Ising model on the rectangular lattice, with J₁, J₂, J₄, J₅ and J₆

The infinite rectangular lattice consists of the integer points (x, y), with metric R² = x² + 2y². Each site has a spin σ = ±1, and H = Σ J σᵢσⱼ, counting each pair once, with couplings labelled by symmetry class.

class | R² | example | pairs per site
1 | 1 | (0,0) to (1,0) | 1
2 | 2 | (0,0) to (0,1) | 1
4 | 4 | (0,0) to (2,0) | 1
5 | 6 | (0,0) to (2,1) | 2
6 | 8 | (0,0) to (0,2) | 1

Bound the ground-state energy per site, E₀, for (J₁, J₂, J₄, J₅, J₆) = (3, 3, 3, 1, 2), (−5, 1, 1, 1, 2), (4, 1, 1, −1, 1), (3, 1, 3, 2, −1), (3, 1, 1, −1, −1) and (3, −1, 1, −1, 1).

With spatial averages C = ⟨σᵢσⱼ⟩, the energy per site is E = J₁C₁ + J₂C₂ + J₄C₄ + 2J₅C₅ + J₆C₆. An inequality that holds in every state of a small cluster can be averaged over all the cluster's symmetry images. That makes it a linear constraint on these moments in any configuration, periodic or not. Below, a, b, c, … are the values on a cluster's sites, in order, and brackets give the classes of their pairs. Each step adds a constraint that the last optimum violates, and minimizes E again. The steps were picked from a wider search, with the final certificate known.

For (3, 3, 3, 1, 2), E = 3C₁ + 3C₂ + 3C₄ + 2C₅ + 2C₆. Term by term, E ≥ −13 at the moments (C₁, C₂, C₄, C₅, C₆) = (−1, −1, −1, −1, −1).
On the right triangle a (0,0), b (2,0), c (0,1) [ac in class 2; ab in 4; bc in 5], ⟨(a+b+c)²⟩ = 3 + 2C₂ + 2C₄ + 2C₅ ≥ 1, as the sum is odd, so L₁ = 1 + C₂ + C₄ + C₅ ≥ 0. It was −2 at the last optimum; now linear programming gives E ≥ −9 at (−1, −1, −1, 1, −1).
On the straight row a (0,0), b (1,0), c (2,0) [ab, bc in 1; ac in 4], (a+b+c)² ≥ 1 gives L₂ = 1 + 2C₁ + C₄ ≥ 0. It was −2; now E ≥ −7 at (−1, −1, 1, −1, −1).
On (0,0), (0,1), (0,2) [ab, bc in 2; ac in 6], (a+b+c)² ≥ 1 gives L₃ = 1 + 2C₂ + C₆ ≥ 0. It was −2; now E ≥ −11/2 at (−1/2, 0, 0, −1, −1).
On (0,0), (2,1), (0,2) [ab, bc in 5; ac in 6], (a+b+c)² ≥ 1 gives L₄ = 1 + 2C₅ + C₆ ≥ 0. It was −2; now E ≥ −5 at (0, 0, −1, 0, −1).
The certificate is E + 5 = (3/2)L₁ + (3/2)L₂ + (3/4)L₃ + (1/4)L₄ + (1 + C₆), in which no term is negative. From above, a search of periodic cells suggests σ = −1 only where x − y ≡ 0, 1 mod 4 (4-site cell). Per cell 2 of 4, 2 of 4, 4 of 4, 4 of 8 and 4 of 4 pairs are antiparallel, which matches the optimum, so E₀ = −5.
Relative to the ordering energy (a uniformly random configuration’s energy minus this one’s), 5, the gap went 160%, 80%, 40%, 10%, 0, and dropping one constraint reopens it to 20% (L₁), 60% (L₂), 30% (L₃) or 10% (L₄). For general couplings the multipliers are (2J₄ − J₁)/2 on L₁, J₁/2 on L₂, (J₁ + 2J₂ − 2J₄)/4 on L₃, (J₁ − 2J₄ + 4J₅)/4 on L₄ and (2J₄ + 2J₆ − J₁ − J₂ − 2J₅)/2 on (1 + C₆). Varying J₅ alone, the proof holds for 3/4 ≤ J₅ ≤ 2. Above 2 the structure is beaten by σ = −1 only where x + y ≡ 0 mod 2 (2-site cell), with moments (−1, −1, 1, −1, 1).

For (−5, 1, 1, 1, 2), E = −5C₁ + C₂ + C₄ + 2C₅ + 2C₆. With L₁ to L₄, E ≥ −8 at (1, 0, −1, 0, −1).
On the sites of L₂, (a−b+c)² ≥ 1 gives L₅ = 1 − 2C₁ + C₄ ≥ 0. It was −2; now E ≥ −6 at (1, 0, 1, 0, −1).
The certificate is E + 6 = (1/2)L₃ + L₄ + L₅ + 3(1 − C₁) + (1/2)(1 + C₆). Take σ = −1 only where y ≡ 0, 1 mod 4 (4-site cell). Per cell 0 of 4, 2 of 4, 0 of 4, 4 of 8 and 4 of 4 pairs are antiparallel, which matches the optimum, so E₀ = −6.
Relative to the ordering energy, 6, the gap went 33%, 0, and dropping one constraint reopens it to 17% (L₃), 33% (L₄) or 33% (L₅). For general couplings the multipliers are J₂/2 on L₃, J₅ on L₄, J₄ on L₅, −J₁ − 2J₄ on (1 − C₁) and (2J₆ − J₂ − 2J₅)/2 on (1 + C₆). Varying J₂ alone, the proof holds for 0 ≤ J₂ ≤ 2. Above 2 the structure is beaten by σ = −1 only where y ≡ 0 mod 2 (2-site cell), with moments (1, −1, 1, −1, 1).

For (4, 1, 1, −1, 1), E = 4C₁ + C₂ + C₄ − 2C₅ + C₆. With L₁ to L₅, E ≥ −6 at (−1, 0, 1, 1, −1).
On the sites of L₄, (a−b+c)² ≥ 1 gives L₆ = 1 − 2C₅ + C₆ ≥ 0. It was −2; now E ≥ −5 at (−1, −1, 1, 1, 1).
On the sites of L₁, (a−b+c)² ≥ 1 gives L₇ = 1 + C₂ − C₄ − C₅ ≥ 0. It was −2; now E ≥ −4 at (−1, 0, 1, 0, −1).
The certificate is E + 4 = (3/2)L₂ + (1/4)L₃ + (3/4)L₆ + (1/2)L₇ + (1 + C₁). Take σ = −1 only where 2x + y ≡ 0, 1 mod 4 (4-site cell). Per cell 4 of 4, 2 of 4, 0 of 4, 4 of 8 and 4 of 4 pairs are antiparallel, which matches the optimum, so E₀ = −4.
Relative to the ordering energy, 4, the gap went 50%, 25%, 0, and dropping one constraint reopens it to 75% (L₂), 25% (L₆) or 25% (L₇). Dropping just L₃ costs nothing. The simpler choice of σ = −1 only where x ≡ 0 mod 2 (2-site cell) has moments (−1, 1, 1, 1, 1), so the certificate's nonzero term is L₃ = 4, and it lies (1/4)·4 = 1 above the lower bound.

For (3, 1, 3, 2, −1), E = 3C₁ + C₂ + 3C₄ + 4C₅ − C₆. With L₁ to L₇, E ≥ −7 at (0, 1, −1, −1, 1).
The certificate is E + 7 = L₁ + (3/2)L₂ + (1/2)(1 + C₄) + 3(1 + C₅) + (1 − C₆). Take σ = −1 only where x ≡ 0, 1 mod 4 (4-site cell). Per cell 2 of 4, 0 of 4, 4 of 4, 8 of 8 and 0 of 4 pairs are antiparallel, which matches the optimum, so E₀ = −7.
Relative to the ordering energy, 7, dropping one constraint reopens the gap to 29% (L₁) or 43% (L₂). As C₁ = (1/2)L₂ − (1/2)(1 + C₄), any configuration within ε of E₀ has −ε ≤ C₁ ≤ (1/3)ε.

For (3, 1, 1, −1, −1), E = 3C₁ + C₂ + C₄ − 2C₅ − C₆. With L₁ to L₇, E ≥ −5 at (0, −1, −1, 1, 1).
The certificate is E + 5 = (3/2)L₂ + (1/2)L₇ + (1/2)(1 + C₂) + (3/2)(1 − C₅) + (1 − C₆). Take σ = −1 only where x + 2y ≡ 0, 1 mod 4 (4-site cell). Per cell 2 of 4, 4 of 4, 4 of 4, 0 of 8 and 0 of 4 pairs are antiparallel, which matches the optimum, so E₀ = −5.
Relative to the ordering energy, 5, dropping one constraint reopens the gap to 60% (L₂) or 20% (L₇). The simpler choice of σ = −1 only where x ≡ 0 mod 2 (2-site cell) has moments (−1, 1, 1, 1, 1), so the certificate's nonzero term is 1 + C₂ = 2, and it lies (1/2)·2 = 1 above the lower bound.

For (3, −1, 1, −1, 1), E = 3C₁ − C₂ + C₄ − 2C₅ + C₆. With L₁ to L₇, E ≥ −4 at (−1, 1, 1, 1, 1).
The certificate is E + 4 = L₂ + L₆ + (1 + C₁) + (1 − C₂). Take σ = −1 only where x ≡ 0 mod 2 (2-site cell). Per cell 2 of 2, 0 of 2, 0 of 2, 0 of 4 and 0 of 2 pairs are antiparallel, which matches the optimum, so E₀ = −4.
Relative to the ordering energy, 4, dropping one constraint reopens the gap to 50% (L₂) or 50% (L₆). For general couplings the multipliers are J₄ on L₂, J₆ on L₆, J₁ − 2J₄ on (1 + C₁), −J₂ on (1 − C₂) and −2J₅ − 2J₆ on (1 − C₅). Varying J₄ alone, the proof holds for 0 ≤ J₄ ≤ 3/2.

The searches whose results were kept took 0.6 s.